Barta's bound for the XXZ model on an 11-site fragment of the triangular lattice

For 11 spins 1/2, H = Σ (−SᵢˣSⱼˣ − SᵢʸSⱼʸ + 2 SᵢᶻSⱼᶻ) over 17 bonds: the path 3–4–…–7, 1–2, 1–4, 1–5, 2–5, 2–6, 3–8, 3–9, 4–9, 6–10, 7–10, 7–11, 8–9, 10–11. Bound the lowest energy E with total Sᶻ = 1/2, and the step from E to the lowest energy with Sᶻ = 3/2.

Bounds are rounded outwards (lower ones down, upper ones up) unless marked “about”, and the stars' minima are rounded down. Errors and the step's range come from the printed bounds.

Every exchange element is −1/2, though the graph has odd loops, so E ≥ min Hψ/ψ for any ψ > 0 on the 462 configurations with 5 spins down. If a counts antiparallel bonds, ψ = 1 has Hψ/ψ = 8.5 − 1.5a. As a is at most 13 and averages 17×2×5×6/(11×10) = 102/11, −11 ≤ E ≤ −5.409.

Take ψ = tᵃ with t = 1.45. Exchanging an antiparallel bond's spins adds −½t^(the change in a) to the diagonal energy. The worst configuration at each a:
a | configurations | down spins of the worst | Hψ/ψ
13 | 4 | {1,4,6,8,11} | −4.5 − ½(1 + 7t⁻¹ + t⁻² + 3t⁻³ + t⁻⁴) ≥ −8.257
12 | 32 | {4,5,6,8,11} | −3.5 − ½(2t + 10t⁻¹) ≥ −8.399
11 | 88 | {4…8} | −2.5 − ½(5t + 1 + 5t⁻¹) ≥ −8.350
10 | 114 | {2,3,6,7,9} | −1.5 − ½(2t² + 5t + 1 + 2t⁻¹) ≥ −8.418
9 | 92 | {1,4,5,8,11} | −0.5 − ½(t⁴ + t² + 5t + 2t⁻¹) ≥ −8.077
8 | 59 | {2,5,6,7,8} | 0.5 − ½(t⁴ + t³ + t² + 4t + 1) ≥ −7.686
7 | 34 | {3,6,7,8,10} | 1.5 − ½(t⁴ + 2t³ + 3t + 1) ≥ −6.434
6 | 16 | {1,2,5,6,8} | 2.5 − ½(t⁴ + 3t³ + 2t) ≥ −5.734
5 | 16 | {1…5} | 3.5 − ½(t⁴ + 2t³ + t + 1) ≥ −2.984
4 | 5 | {1,2,4,5,6} | 4.5 − ½(4t³) ≥ −1.598
3 | 2 | {1,3,4,8,9} | 5.5 − ½(t⁴ + t² + t) ≥ 1.513
So E ≥ −8.418. Raising t worsens the row a = 10, and lowering it a = 12. Numerically, those values of a hold 13% and 36% of the true state's weight.

For comparison, a star of d bonds with Sᶻ = m has its lowest level at −Δ/4 − ½√((d+1)²/4 + (Δ² − 1)m²) if |m| ≤ (d − 1)/2, where Δ = 2 is the zz coupling. Its polarized states, at Δd/4, lie higher. H is half the sum of the stars of 2, 3 and 4 bonds around every site, with the minima −0.5 − ½√(1.5² + 3×0.5²), −0.5 − ½√(2² + 3×1²) and −0.5 − ½√(2.5² + 3×1.5²), so E ≥ ½(−2×1.367 − 6×1.823 − 3×2.303) = −10.2905.

The eigenvector certifies −7.64979 ≤ E ≤ −7.64978. Barta's and Rayleigh's bounds, each optimized, with parameters counted after symmetry and errors relative to that upper end:
  tᵃ (1 parameter): −8.403 (9.8%) and −7.387 (3.4%)
  a factor per bond and site (11 parameters): −7.965 (4.1%) and −7.521 (1.7%)
  + pairs at distance 2 (16 parameters, 0.1 s): −7.786 (1.8%) and −7.6436 (0.081%)
  + all pairs (20 parameters): −7.766 (1.5%) and −7.6470 (0.036%)
Rayleigh's best t is about 1.709, and at its unrounded value Barta's bound is about −11.6.

With 4 spins down, such functions give [−6.673, −6.5553]. So by them alone the step lies between −6.673 + 7.647 = 0.974 and −6.5553 + 7.766 = 1.2107. That sector's eigenvector certifies [−6.55753, −6.55752], and the two eigenvectors narrow the difference to [1.09225, 1.09227].